TM gap above band 4 of a centred rectangular photonic crystal of round rods, with plane group c2mm

Light in the plane of an infinite crystal obeys −∇²E = (2πν)² εE, for the field perpendicular to the plane, where ν is 1 over the vacuum wavelength. The cell is spanned by perpendicular vectors of lengths 1 and 1.25, with the extra translation (1/2, 1/2). With centres in fractional coordinates, ε = 16 in discs of radius 0.14 centred at (1/4, 0) and (1/4, 1/2); ε = 16 in discs of radius 0.07 centred at (0, 0.3) and (0, 0.7); and ε = 1 elsewhere. Bound max ν₄(k) and min ν₅(k) over the Brillouin zone.

Bounds, including that on |k|, are rounded outwards (lower ones down, upper ones up). So are the percentages that bound gap/midgap, which come from the printed bounds on ν.

Wave vectors are listed in the reciprocal basis, so exp(2πi G·r) is periodic for integers G = (h, j) with h + j even, and |G|² = h² + 0.64j². The discs fill f = 4×π×0.14²/1.25 ≈ 0.19704 and 4×π×0.07²/1.25 ≈ 0.04926 of the cell. So ε has mean 4.695 and Fourier coefficients 15 × Σ f F S, where F = 2J₁(x)/x at x = 2π|G| × radius, and S is the mean of exp(−2πi G·r) over the centres. These are the first few, with each entry calculated from unrounded values:

G | G² | x | F | S | coefficient
(1, 1) | 1.64 | 1.13, 0.56 | 0.850, 0.961 | 0, −0.309 | −0.219
(0, 2) | 2.56 | 1.41, 0.70 | 0.772, 0.939 | 1, −0.809 | 1.720
(2, 0) | 4 | 1.76, 0.88 | 0.660, 0.906 | −1, 1 | −1.281
(2, 2) | 6.56 | 2.25, 1.13 | 0.486, 0.850 | −1, −0.809 | −1.945
(1, 3) | 6.76 | 2.29, 1.14 | 0.474, 0.845 | 0, 0.809 | 0.505
(3, 1) | 9.64 | 2.73, 1.37 | 0.316, 0.784 | 0, −0.309 | −0.179
(0, 4) | 10.24 | 2.81, 1.41 | 0.288, 0.772 | 1, 0.309 | 1.026

Write [g] for a function's matrix in the kept plane waves. Ritz's method, with [ε], gives upper bounds. By Cauchy–Schwarz, multiplication by a positive g is at least the operator that is [1/g]⁻¹ on those waves and 0 on the rest. Apply that to g = c − ε, with a constant c > 16. The omitted waves then decouple and see ε = c. So replacing [ε] by c − [1/g]⁻¹ gives lower bounds, so long as each omitted wave has |k + G|² ≥ cν².

Symmetry and time reversal leave 1/4 of the zone, a quadrilateral with corners Γ = (0, 0), (0, 1), (41/50, 0) and (9/50, 1). There |k| ≤ 0.820, so c = (least omitted |G| − 0.820)²/0.77², rounded down, serves up to ν = 0.77. Where a coarse search puts the edges:

waves | next G² | c | ν₄ at Γ | ν₅ at Γ | time
17 | 9.64 | 8.8 | ≤ 0.628, no lower bound | ≤ 0.718, no lower bound | 3 ms
41 | 23.04 | 26.7 | [0.542, 0.591] | [0.607, 0.657] | 6 ms
131 | 66.56 | 90.8 | [0.5744, 0.5800] | [0.6420, 0.6466] | 37 ms
349 | 179.84 | 267 | [0.5783, 0.5796] | [0.64510, 0.64603] | 0.4 s

With 349 waves, the symmetry points and corners have:

k | vacuum ν² | ν₄ | ν₅
Γ | 0, 41/25 (×4) | [0.578, 0.580] | [0.645, 0.647]
(1/2, 1/2) | 0.41 (×2), 1.69 (×2), 2.41 (×2) | [0.547, 0.549] | [0.676, 0.678]
(0, 1) | 16/25 (×2), 1 (×2), 89/25 (×4) | [0.496, 0.498] | [0.715, 0.717]
(41/50, 0) | 0.67 (×3), 1.39, 3.23 (×2) | [0.514, 0.516] | [0.712, 0.714]

The quadratic form is convex in k. So on a triangle, the top Ritz value in the centre's four lowest states is greatest at a corner, and bounds ν₄ from above. Five triangles give ν₄ ≤ 0.6327:

corners | its ν there
Γ, (0, 1/2), (9/100, 1/2) | 0.6131, 0.5291, 0.5315
Γ, (1/2, 1/2), (9/50, 1) | 0.6327, 0.5770, 0.5367
Γ, (41/50, 0), (1/2, 1/2) | 0.6318, 0.5768, 0.5619
(0, 1/2), (0, 1), (9/100, 1/2) | 0.5278, 0.4991, 0.5316
(9/100, 1/2), (0, 1), (9/50, 1) | 0.5344, 0.4998, 0.5172

For ν₅, take the lower-bound form, replace it by its tangent in k at the centre, and add a large penalty, of rank four, on its own four lowest states there. The least eigenvalue is then at most ν₅², and concave in k, so it's least at a corner. Five triangles give ν₅ ≥ 0.5979, as the worst cell keeps the better bound that the same test gave on a larger cell, from which it was cut:

corners | its ν there | bound kept from a larger cell
Γ, (0, 1), (9/100, 1/2) | 0.6018, 0.6997, 0.6807 | –
Γ, (1/2, 1/2), (9/100, 1/2) | 0.6126, 0.6562, 0.6687 | –
Γ, (41/50, 0), (1/2, 1/2) | 0.5884, 0.6738, 0.6583 | 0.5979 on Γ, (41/50, 0), (9/50, 1)
(9/100, 1/2), (0, 1), (9/50, 1) | 0.6720, 0.7134, 0.7103 | –
(9/100, 1/2), (1/2, 1/2), (9/50, 1) | 0.6755, 0.6464, 0.7023 | –

Now bisect the worst cell repeatedly, each half keeping its parent's bound if that is better.

triangles | max ν₄ ≤ | min ν₅ ≥ | gap/midgap ≥ | time
2 + 2 | 0.6612 | 0.5792 | not proved | 0.2 s
5 + 5 | 0.6327 | 0.5979 | not proved | 0.6 s
20 + 20 | 0.5844 | 0.6421 | 9.4% | 2.7 s
80 + 80 | 0.5796 | 0.6451 | 10.6% | 11 s

So 0.5796 < ν < 0.6451 has no TM mode. Conversely ν₄ ≥ 0.5783 at Γ and ν₅ ≤ 0.64603 there too, which encloses both edges and limits the ratio to 11.1%. Before rounding, the cutoff's uncertainty in those two levels makes up nearly all of the enclosures' combined width. Those two Ritz states hold 89% and 88% of their electric energy where ε = 16.

TE modes fill this gap: band 2 runs from below 0.501 at (1/2, 1/2) to above 0.647 at Γ.

With 143 waves and other sizes:

radius | max ν₄ | min ν₅
0.125, 0.055 | [0.664, 0.675] | [0.707, 0.717]
0.135, 0.065 | [0.599, 0.608] | [0.660, 0.669]
0.145, 0.075 | [0.553, 0.560] | [0.620, 0.627]
0.155, 0.085 | [0.523, 0.529] | [0.585, 0.591]

Raising ε anywhere lowers every frequency, so 0.608 < ν < 0.62 stays free of TM modes even if each radius errs independently by up to 0.005.